Spectral gap of a quantum graph with twelve vertices and 15 wires

The wires are AB, AG, AJ, BC, BF, CD, CK, DE, DF, EG, EH, FI, GH, HI, IL of length 1. The Hamiltonian is −d²/dx², with ψ continuous and outgoing slopes that add up to zero at each vertex, so λ₁ = 0. Bound the gap λ₂. How far does it rise when two vertices are merged?

Bounds are rounded outwards (lower ones down, upper ones up). Percentages and ratios come from the printed bounds.

Cutting AJ, CK or IL disconnects the graph, so rearrangement compares it only with an interval of the same length 15 (Nicaise): λ₂ ≥ π²/225 ≥ 0.0438.

From above, take ψ linear on each wire, with A = 1, B = 4, C = 7, D = 2, E = −3, F = 0, G = −3, H = −5, I = −6, J = 2, K = 10, L = −8.

wire | ℓ | ∫ψ′² | ∫ψ | ∫ψ²
AB | 1 | 9 | 5/2 | 7
AG | 1 | 16 | −1 | 7/3
AJ | 1 | 1 | 3/2 | 7/3
BC | 1 | 9 | 11/2 | 31
BF | 1 | 16 | 2 | 16/3
CD | 1 | 25 | 9/2 | 67/3
CK | 1 | 9 | 17/2 | 73
DE | 1 | 25 | −1/2 | 7/3
DF | 1 | 4 | 1 | 4/3
EG | 1 | 0 | −3 | 9
EH | 1 | 4 | −4 | 49/3
FI | 1 | 36 | −3 | 12
GH | 1 | 4 | −4 | 49/3
HI | 1 | 1 | −11/2 | 91/3
IL | 1 | 4 | −7 | 148/3
all | 15 | 163 | −5/2 | 841/3

With its mean removed, λ₂ ≤ 163/(841/3 − (−5/2)²/15) = 1956/3359 ≤ 0.5824.

On all such functions, ∫ψ′² − 0.57∫ψ² has the diagonal (2.43, 2.43, 2.43, 2.43, 2.43, 2.43, 2.43, 2.43, 2.43, 0.81, 0.81, 0.81) and the off-diagonals −1.095 for ℓ = 1. Of its pivots 2.43, 1.94, 1.81, 1.77, 1.75, −0.095, 14.6, 3.46, 2.96, 0.357, 0.129, 0.035, one is negative, so these functions' gap exceeds 0.57. The rest of a general ψ vanishes at the vertices, adds its energy without a cross term, and costs at least π². By Cauchy–Schwarz, 1/λ₂ ≤ 1/0.57 + 1/π², so λ₂ ≥ 0.5388. Dividing the wires into equal elements, the same two arguments give:

length | nodes | lower | upper | width/upper | time
1 | 12 | 0.546 | 0.579 | 5.7% | 2 ms
1/2 | 27 | 0.5510 | 0.5589 | 1.4% | 3 ms
1/4 | 57 | 0.5521 | 0.5541 | 0.36% | 4 ms
1/8 | 117 | 0.55239 | 0.55289 | 0.090% | 10 ms

On a wire of length ℓ, a solution of energy k² is fixed by its end values, which allows an exact count. The number of levels below k² is Σ⌊kℓ/π⌋ plus the number of negative Gaussian pivots of the vertex matrix with diagonal Σ cot kℓ and off-diagonals −1/sin kℓ.

Here every kℓ is below π, so only the pivots count.

k | pivots, A to L | count
0.74329 | 3.26, 2.59, 2.42, 2.36, 2.34, −0.211, 12.9, 4.39, 3.92, 0.468, 0.151, 3.9×10⁻⁵ | 1
0.7433 | 3.26, 2.59, 2.42, 2.36, 2.34, −0.211, 12.9, 4.39, 3.92, 0.468, 0.151, −6.2×10⁻⁵ | 2

The count alone gives 0.552480 ≤ λ₂ ≤ 0.552495, and its lower bound is 13 times the first one.

Merging is one constraint, so the new gap lies between λ₂ and λ₃. The same count gives λ₃ ≤ 0.6489, and is repeated for eight of the 66 pairs, starting where the trial ψ differs most.

merged | trial ψ at its vertices | new λ₂ ≥ | new λ₂ ≤ | change of midpoint
K with L | 10, −8 | 0.64719 | 0.64720 | +17%
B with I | 4, −6 | 0.62372 | 0.62373 | +13%
D with I | 2, −6 | 0.63808 | 0.63810 | +15%
D with H | 2, −5 | 0.62921 | 0.62922 | +14%
D with G | 2, −3 | 0.58025 | 0.58026 | +5.0%
A with B | 1, 4 | 0.56212 | 0.56213 | +1.7%
B with J | 4, 2 | 0.55553 | 0.55554 | +0.55%
H with I | −5, −6 | 0.55317 | 0.55318 | +0.12%

Among these, the largest rise is 17%, for K with L.